Ground state of 15 particles with the Yukawa repulsion exp(−r)/r on an oblate spheroid

15 identical classical particles lie on the spheroid ρ² + (z/0.25)² = 1 (ρ is the distance from the z axis). Each of the 105 pairs adds v = exp(−r)/r, with r the straight-line distance. Enclose the lowest energy E₀ over all configurations.

Bounds are rounded outwards (lower ones down, upper ones up). Gaps come from the printed bounds, and shares of the gap are rounded so that they add up.

The tangent in r² at r = 1.46 gives v ≥ 0.35471 − 0.091787r² (rounded outwards). All points lie in a ball of squared radius 1, so Σ_pairs r² ≤ 225, and E₀ ≥ 16.5. A regular 15-gon at ρ = 1 has the distances 0.416, 0.813, 1.176, 1.486, 1.732, 1.902, 1.989. Unrounded, they give v = 1.5867, 0.54497, 0.26255, 0.15220, 0.10215, 0.078467, 0.068790, so E₀ ≤ 41.94.

The best of 600 numerical descents (point group Cs), with its particles grouped by place on the meridian, and with distances and energies from the unrounded positions:
particles | ρ | z | azimuths φ (°) | nearest r | Σv within
1 | 0.271 | 0.241 | 120 | 0.718 | 0
12 | 1 | −0.003 to 0.01 | 0 31 61 91 120 150 180 210 241 271 300 330 | 0.51 to 0.52 | 22.8379
2 | 0.385 | −0.231 | 10 231 | 0.668 | 0.6745
Pairs between rows add 4.3779 (1 with 2), 1.3570 (1 with 3), 9.1804 (2 with 3). The total, verified and rounded up, gives E₀ ≤ 38.428.

Let K(x, x′) = Σ_m K_m(s, s′) cos m(φ − φ′), s being the place on the meridian. If each K_m is a positive semidefinite form in a few functions of s, then Σ_ij K, with i = j included, is a sum of squares. Subtracting it and sharing the one-body terms among the pairs gives E₀ ≥ 105 min [v − 2K(x, x′) + W(x) + W(x′)] with W = −K(x, x)/14. With functions adapted to the trial configuration above, a semidefinite program picks K at sampled positions, and the minimum is then bounded rigorously on small cells that cover all positions. Its dual, the relaxed optimum, is a pair distribution that no configuration need have. The table gives its (uncertified) particle count and mean z in zones cut midway between the rows above, omitting zones with under 0.01 and merging neighbours whose means nearly coincide. Gaps are relative to 15a|v′(a)| = 26.4, with a = 0.515 the median nearest distance.
functions for m = 0, 1, … | relaxed optimum | lower bound | gap | seconds
3 1 1 1 | 15 at ≈0 | 29.69 | 33% | 5.4
4 3 1 1 1 1 | 0.7 at 0.24, 13.27 at 0.01, 1.03 at −0.24 | 35.42 | 11% | 7.4
6 5 3 3 1 1 1 1 1 | 1.26 at 0.24, 12.47 at ≈0, 1.27 at −0.24 | 37.988 | 1.7% | 6.5
8 7 5 5 4 3 3 2 1 1 1 1 | 1.41 at 0.24, 12.19 at ≈0, 1.4 at −0.24 | 38.354 | 0.28% | 12
12 9 9 7 7 6 5 4 3 3 3 2 1 1 1 1 | 1.41 at 0.24, 12.18 at ≈0, 1.41 at −0.24 | 38.357 | 0.27% | 20

A harmonic costs nothing on a thin ring where its own sum vanishes. On the trial's largest row, the unrounded angles give Σ_ij cos m(φ − φ′) = 3×10⁻⁵, 0.01, 0.01, 0.0001, 0.0004, 3×10⁻⁶, 0.001, 0.001, 0.07, 0.28, 0.002, 142.91, 0.01, 0.56 for m = 1 to 14. Of the best kernel's gap of 0.071 (with shares from unrounded values), 43% is the trial's Σ_ij K, led by m = 0 (13%), m = 1 (10%), m = 5 (9%) and m = 3 (8%). Passing from sampled positions to whole cells loses 31%, and the rest is pairs above the minimum.

The number n of particles with |z| < 0.25 cos(7π/32) ≈ 0.193 is 12 in the trial and 12.18 in the best kernel's relaxed optimum. Once n is fixed, pairs with two, one or no particles there can have separate minima. For n = 12 a new kernel gives 66 × 0.362635 + 36 × 0.369627 + 3 × 0.377619 ≥ 38.373. One more kernel is made for n = 0 to 11 together and one for n = 13 to 15 together (42 s in all), and each n takes the best bound from any kernel, the earlier ones included:
n | E, at least
0 to 9 | 40.024
10 | 39.328
11 | 38.698
12 | 38.373
13 | 38.408
14 | 38.889
15 | 39.298
Bounds above 38.428 rule out all but n = 12 and 13 for a ground state. In all, 38.373 ≤ E₀ ≤ 38.428, a gap of 0.21% against the tangent's 83%.